Three strictly correlated electrons in a dome-shaped cloud with a Gaussian core

In continuous three-dimensional space, three electrons have a density ρ that is the sum of a part ∝ exp(−r²), holding 1, and a part ∝ (1 − r²/36)² for r < 6, holding 2. Pairs at distance d repel with w = 1/d. V is the least mean repulsion of any plan, a joint distribution of the 3 positions with density ρ.

Bounds on V and on integrals are rounded outwards (lower ones down, upper ones up), and percentages come from the printed numbers. The tangent's constant term is rounded down.

For a closed-form bound, project each position stereographically to a unit vector X in four dimensions, with r = 2.6 on the equator. Then 1/d = cc′/|X − X′| for c² = 5.2/(6.76 + r²). By its tangent in |X − X′|² near 1.7², 1/|X − X′| is at least 0.6787 + 0.2035 X·X′. The pair sums are squares of Σc and ΣcX less self-terms, and a mean square is at least the squared mean. With ∫ρc ≥ 1.915, ∫ρc² ≤ 1.291 and |∫ρcX| ≥ 0.44, this gives V ≥ ½[0.6787(1.915² − 1.291) + 0.2035(0.44² − 1.291)] ≥ 0.694.

Upper bounds. The mean number N(r) within r is 1, 2 at r = 1.62, 3.32. Cut ρ into 1200 thin shells of equal weight, deal them into 400 equally likely configurations, optimize each one's angles and rotate it at random. Placing electrons at N(r) = t, 1 + t, 2 + t for 0 < t < 1 gives V ≤ 0.723832, the zigzag t, 2 − t, 2 + t gives 0.697855, and annealing the deal gives 0.697367 (2 s).

Lower bounds. Suppose w ≥ g = u(r) + u(r′) + Σ_{l≤L} K_l(r, r′) P_l(cos θ) at all radii and mutual angles θ, where each kernel K_l is positive semidefinite. Summed over all pairs and self-pairs, its term is a sum of squared multipole moments, which average at least those of ρ (zero for l > 0). So V ≥ 2∫ρu + ½∬ρρK₀ − ½Σ∫ρK_l(r, r). A semidefinite program finds g in 18 radial splines, and interval arithmetic checks it everywhere, lowering it slightly where needed. Gaps to the best plan are relative to its repulsion:
L | unknowns | V ≥ | gap | time | g at r = r′ = 2.5
0 | 171 | 0.631922 | 9.4% | 5 s | 0.200
1 | 342 | 0.697177 | 0.027% | 7 s | 0.270 + 0.078 cos θ
2 | 513 | no gain | 0.027% | 9 s | 0.270 + 0.078 cos θ
3 | 684 | 0.697178 | 0.027% | 9 s | 0.270 + 0.078 cos θ
Terms of g under 0.0005 in size are left out.

So 0.697178 ≤ V ≤ 0.697367. What follows is uncertified.

The bound's derivative approximates the Kantorovich potential v = δV/δρ; a trap −v would balance the repulsion. The last three columns are averages over the best plan, for an electron at r and for the count within r:
r | N(r) | ρ | v − v(4.7) | r² × outward force | distance to nearest neighbour | count's variance
0.69 | 0.20 | 0.12 | 0.402 | 0.04 | 3.6 | 0.16
1.1 | 0.56 | 0.063 | 0.362 | 0.13 | 3.4 | 0.25
1.5 | 0.91 | 0.027 | 0.317 | 0.26 | 3.1 | 0.08
1.9 | 1.18 | 0.013 | 0.269 | 0.43 | 3.1 | 0.18
2.5 | 1.50 | 0.0070 | 0.198 | 0.71 | 3.4 | 0.29
3 | 1.79 | 0.0055 | 0.143 | 0.94 | 3.6 | 0.29
3.5 | 2.11 | 0.0042 | 0.0941 | 1.13 | 3.8 | 0.25
4 | 2.43 | 0.0030 | 0.0512 | 1.29 | 4.2 | 0.25
4.7 | 2.79 | 0.0014 | 0 | 1.46 | 5.1 | 0.17

How closely the rounded series for g follow w at r = r′ = 2.5:
θ | w | L = 1 | L = 2 | L = 3
15° | 1.532 | 0.345 | 0.345 | 0.345
30° | 0.773 | 0.338 | 0.338 | 0.338
45° | 0.523 | 0.325 | 0.325 | 0.325
60° | 0.400 | 0.309 | 0.309 | 0.309
75° | 0.329 | 0.290 | 0.290 | 0.290
90° | 0.283 | 0.270 | 0.270 | 0.270
105° | 0.252 | 0.250 | 0.250 | 0.250
120° | 0.231 | 0.231 | 0.231 | 0.231
150° | 0.207 | 0.202 | 0.202 | 0.202
180° | 0.200 | 0.192 | 0.192 | 0.192

Each program's dual is a relaxed pair distribution. In any plan 3 + 2⟨Σ_{i<j} P_l(cos θ)⟩ is a mean square, but these distributions need to keep it nonnegative only for l ≤ L:
l | L = 1 | L = 2 | L = 3 | plan
1 | 0.2 | 0.2 | 0.2 | 0.1
2 | 2.6 | 2.5 | 2.6 | 2.5
3 | 5 | 5 | 5 | 5
4 | 2.1 | 2.1 | 2.0 | 2.5
5 | 2.9 | 2.9 | 2.9 | 2.6
6 | 3 | 3 | 3 | 3

Some of the plan's configurations, as radii and angles from the outermost, with their repulsion before rounding:
3.9 at 0°, 3.2 at 135°, 0.53 at 100°: repulsion 0.680
4.0 at 0°, 2.7 at 124°, 0.82 at 101°: repulsion 0.698
4.4 at 0°, 2.3 at 119°, 1.0 at 99°: repulsion 0.698
4.6 at 0°, 2.0 at 114°, 1.2 at 101°: repulsion 0.696
4.9 at 0°, 1.7 at 108°, 1.5 at 103°: repulsion 0.686